Free energy of the hard-core lattice gas on the square lattice with two types of bond

The infinite square lattice has a site at each integer (x,y). Sites that differ by (1,0) share a bond of type 1, and those that differ by (0,1) share a bond of type 2. Each site holds n = 0 or 1 particles. The Boltzmann weight has a factor (1 − nᵢnⱼ) for each bond of type 1, 2^(nᵢnⱼ) for each bond of type 2 and 4^nᵢ for each site. Bound κ = lim Z^(1/N), where Z sums these weights on a rectangle of N sites with free boundaries. The free energy per site is −kT ln κ.

Bounds are rounded outwards (lower ones down, upper ones up), and the gaps between them come from the printed numbers.

Let λₙ and μₙ be the growth factors of Z per row on an open strip and on a cylinder, with rows of n sites along y. Building Z column by column instead uses a matrix S that is symmetric, because the weights are mirror symmetric. It is also positive semidefinite, by Schur's product theorem, since the matrix of weights along a bond of a row is. Rayleigh's principle for S, with half of a strip as trial vector, gives κ^(n−m) ≥ λₙ/λₘ for any m < n, and tr Sⁿ gives κⁿ ≤ μₙ (Calkin–Wilf).

Each growth factor is the top eigenvalue of a transfer matrix T. Rows equivalent under spatial symmetry form one class. Entry (i, j) sums the weights of all rows of class j that can follow one of class i. Rows that are forbidden, or that nothing can follow, are left out.

Strip of 1, on 0, 1: T = [1 4; 1 0], so λ₁ = (1 + √17)/2 ≈ 2.5616.
Strip of 2, on 00, 01, 11: T = [1 8 32; 1 4 0; 1 0 0] has the characteristic factor x³ − 5x² − 36x + 128, so λ₂ ≈ 7.5236.
Cylinder of 2, joined both ways round, on 00, 01, 11: T = [1 8 64; 1 4 0; 1 0 0] has the characteristic factor x³ − 5x² − 68x + 256, so μ₂ ≈ 9.3452.
Strip of 3, on 000, 001, 010, 011, 101, 111: T = [1 8 4 64 16 256; 1 4 4 32 0 0; 1 8 0 0 16 0; 1 4 0 0 0 0; 1 0 4 0 0 0; 1 0 0 0 0 0] maps (178, 45, 34, 16, 14, 8) to (3970, 1006, 762, 358, 314, 178), so 178/8 ≤ λ₃ ≤ 314/14. Numerically, λ₃ ≈ 22.327.
Cylinder of 3, on 000, 001, 011, 111: T = [1 12 96 512; 1 8 32 0; 1 4 0 0; 1 0 0 0] maps (272, 41, 16, 10) to (7420, 1112, 436, 272), so 1112/41 ≤ μ₃ ≤ 7420/272. Numerically, μ₃ ≈ 27.233.
Strip of 4, on 0000, 0001, 0010, 0011, 0101, 0110, 0111, 1001, 1011, 1111: T = [1 8 8 64 32 32 512 16 256 2048; 1 4 8 32 16 32 256 0 0 0; 1 8 4 32 16 0 0 16 128 0; 1 4 4 32 0 0 0 0 0 0; 1 4 4 0 16 0 0 0 0 0; 1 8 0 0 0 0 0 16 0 0; 1 4 0 0 0 0 0 0 0 0; 1 0 8 0 0 32 0 0 0 0; 1 0 4 0 0 0 0 0 0 0; 1 0 0 0 0 0 0 0 0 0] maps (204, 50, 34, 16, 11, 12, 6, 13, 5, 3) to (13340, 3284, 2276, 1052, 716, 812, 404, 860, 340, 204), so 716/11 ≤ λ₄ ≤ 204/3. Numerically, λ₄ ≈ 66.378.
Cylinder of 4, on 0000, 0001, 0011, 0101, 0111, 1111: T = [1 16 128 32 1024 4096; 1 12 64 16 256 0; 1 8 32 0 0 0; 1 8 0 16 0 0; 1 4 0 0 0 0; 1 0 0 0 0 0] maps (158, 21, 7, 5, 3, 2) to (12814, 1706, 550, 406, 242, 158), so 550/7 ≤ μ₄ ≤ 1706/21. Numerically, μ₄ ≈ 80.290.

Each eigenvalue lies between a Rayleigh quotient and the largest ratio (Tv)ᵢ/vᵢ of a positive vector (Collatz–Wielandt), and what follows uses those enclosures unrounded, or the exact values. The table skips some odd n, takes the best m, and gives the least gap so far in ln κ over the estimated entropy, Δ ≈ 0.26 per site.
n | m | κ ≥ | κ ≤ | gap/Δ | time
2 | 1 | 2.9371 | 3.0570 | 15% | <0.01 s
3 | 2 | 2.9675 | 3.0086 | 5.3% | <0.01 s
4 | 3 | 2.9730 | 2.9935 | 2.6% | <0.01 s
5 | 4 | 2.9747 | 2.9868 | 1.6% | <0.01 s
6 | 5 | 2.9755 | 2.9833 | 1.0% | <0.01 s
8 | 7 | 2.9760 | 2.9799 | 0.50% | <0.01 s
10 | 9 | 2.9762 | 2.9785 | 0.30% | 0.02 s
12 | 11 | 2.9763 | 2.9777 | 0.18% | 0.06 s
14 | 13 | 2.97637 | 2.97721 | 0.11% | 0.3 s
16 | 15 | 2.97639 | 2.97695 | 0.072% | 1 s

Strips and cylinders with rows along x give 2.967 ≤ κ ≤ 2.997 up to n = 10.

Altogether 1.09071 ≤ ln κ ≤ 1.09090. With all weights raised to the powers 1 ∓ 0.05, μ₁₆ gives κ ≤ 2.85842 and κ ≤ 3.10647. As ln κ is convex in that power, chords to κ ≥ 2.97639 bound its slope, the mean log weight per site: 0.808 ≤ ⟨ln w⟩ ≤ 0.856. So the entropy has 0.234 ≤ ln κ − ⟨ln w⟩ ≤ 0.283.